Boundary terms in a cluster bound for the t–J model on the frustrated diamond chain at n = 1/3

Spin-½ electrons move on an infinite one-dimensional lattice with sites A, B and C in each cell, and the operators c are projected so that no site is doubly occupied. Each cell's bonds, with the far end's cell offset in brackets, are of two types:
  α (sides): A–B, A–C, B–A(1), C–A(1), with t = 1, J = 1.5
  β (short diagonals): B–C, with t = 0.3, J = 0.14
Coordination numbers are 4 for A, and 3 for B and C.

  H = Σ_bonds [−t T_ij + J(S_i·S_j − (1/4) n_i n_j)],

with T_ij = Σ_σ (c†_iσ c_jσ + h.c.), n_i = n_i↑ + n_i↓ and S_i the spin at i. There are n = 1/3 electrons per site, or 1 per cell, and e is the ground-state energy per site.

Take the cluster A0 B0 C0 A1 B1 C1, with sites numbered 1 to 6 in that order. Sites are named by position, so B1 is site B of cell 1. Which equalities between the means of equivalent operators raise its lower bound on e most, starting from equal weights?

Bounds are rounded outwards (lower ones down, upper ones up). Gaps and percentages come from the printed numbers.

Averaging a ground state over the lattice's symmetries keeps its energy and gives equivalent terms equal means. The equivalent sites are B ~ C. So if a cluster operator h has the same total coefficient, for each type of term, as one cell of H − μ Σ n_i, then 3e − μ = ⟨h⟩, which is at least the lowest level λ of h over all sectors of particle number and Sᶻ. Each bound has its own best μ, and a cluster's means refer to a mixture of the lowest states of h with the right density. The cluster has the bonds α 12 13 24 34 45 46, β 23 56. Equal weights give
  h = −(2/3)(T_12 + T_13 + T_24 + T_34 + T_45 + T_46) − 0.15(T_23 + T_56) + (S_1·S_2 + S_1·S_3 + S_2·S_4 + S_3·S_4 + S_4·S_5 + S_4·S_6) − 0.25(n_1 n_2 + n_1 n_3 + n_2 n_4 + n_3 n_4 + n_4 n_5 + n_4 n_6) + 0.07(S_2·S_3 + S_5·S_6) − 0.0175(n_2 n_3 + n_5 n_6) − μ[0.5(n_1 + n_2 + n_3 + n_4 + n_5 + n_6)],
and e ≥ −0.9781 at μ ≈ −1.00. The largest sector has 90 states. Some of the means that should agree are (uncertified)
  T_12 0.620, T_24 0.590, T_45 0.488;
  S_1·S_2 −0.051, S_2·S_4 −0.124, S_4·S_5 −0.023;
  n_1 n_2 0.068, n_2 n_4 0.165, n_4 n_5 0.031;
  T_23 0.616, T_56 0.282;
  S_2·S_3 −0.072, S_5·S_6 −0.005;
  n_2 n_3 0.096, n_5 n_6 0.007;
  n_1 0.355, n_4 0.541;
  n_2 0.404, n_5 0.148.

Upper bounds come from trial states. Uncorrelated sites, filled at random, have energy about −0.0569. A Fermi sea with one fixed spin direction on each site (a net spin of 0.17 per site) gives e ≤ −0.6542. Matrix-product states of bond dimension 16, 40 and 100 give e ≤ −0.8388, −0.8412 and −0.8415. A gap is the distance from a lower bound to −0.8415, relative to the energy −0.0569 + 0.8415 = 0.7846 gained over the uncorrelated sites.

If operators F and G are equivalent in the lattice, a multiple of F − G may be added to h, and the best one forces ⟨F⟩ = ⟨G⟩. Below, operators are averaged over the permutations generated by (5 6) and (2 3). We write S_ij = ½ c†_i σ c_j + h.c. (σ being the Pauli matrices). For the five types of operator whose means disagree most, among simple ones on up to three orbitals, imposing just the most violated relation gives
  T_23 − T_56, with mean 0.334: e ≥ −0.9537;
  n_4 T_23 − n_4 T_56, with mean 0.267: e ≥ −0.9534;
  n_2 − n_5, with mean 0.256: e ≥ −0.9489;
  n_2 T_34 − n_5 T_46, with mean 0.223: e ≥ −0.9500;
  S_4·S_56 − S_4·S_23, with mean 0.201: e ≥ −0.9534.
Each step below makes such trials and keeps the best, reoptimizing all coefficients. An arrow is a translation, and ~ another symmetry.
step | F | G | their sites | ⟨F⟩, ⟨G⟩ before | both after | lower bound | its rise as a share of the starting gap
1 | n_2 | n_5 | B0 → B1 | 0.404, 0.148 | 0.292 | −0.9489 | 21%
2 | n_4 | n_1 | A1 → A0 | 0.543, 0.290 | 0.443 | −0.9323 | 12%
3 | T_12 | T_24 | A0 B0 ~ B0 A1 | 0.584, 0.525 | 0.554 | −0.9299 | 1.8%
4 | T_56 | T_23 | B1 C1 → B0 C0 | 0.490, 0.475 | 0.480 | −0.9296 | 0.2%

Every step only shifts weight between terms that h already had. Rounded to three decimals, the final certificate, at μ = −1.435, adds to h
  0.906(n_2 − n_5) + 0.454(n_4 − n_1) + 0.233(T_12 − T_24) + 0.109(T_56 − T_23).
With 0, 1, 2, … electrons the lowest levels are about 0.00, −0.79, −1.354, −1.350, −1.17, −0.44, 0.38. The proved minimum gives e ≥ [−1.3537 − 1.435]/3 ≥ −0.9296.

Optimizing the weights of H's terms imposes 11 relations and gives −0.9296. Whole families add next to nothing to that. The trials were of n_k T_ij, S_k·S_ij, n_k n_i n_j and n_k S_i·S_j, alone and in combination.

The gap 0.0881 of the best bound splits among the terms of H by the difference of their uncertified means:
term | coefficient per site | mean in the bound | in the best trial state | part of the gap
T_ij on α bonds | −4/3 | 0.5505 | 0.4941 | 0.075
S_i·S_j on α bonds | 2 | −0.0547 | −0.0460 | 0.017
n_i n_j on α bonds | −0.5 | 0.0729 | 0.0830 | −0.005
Three smaller terms, not listed, make up 0.0005.

Result: −0.9296 ≤ e ≤ −0.8415, a gap of 11%. The lower bound comes from step 4, as worked above. The best mean-field energy found, −0.6542, is too high by 0.1873 to 0.2754.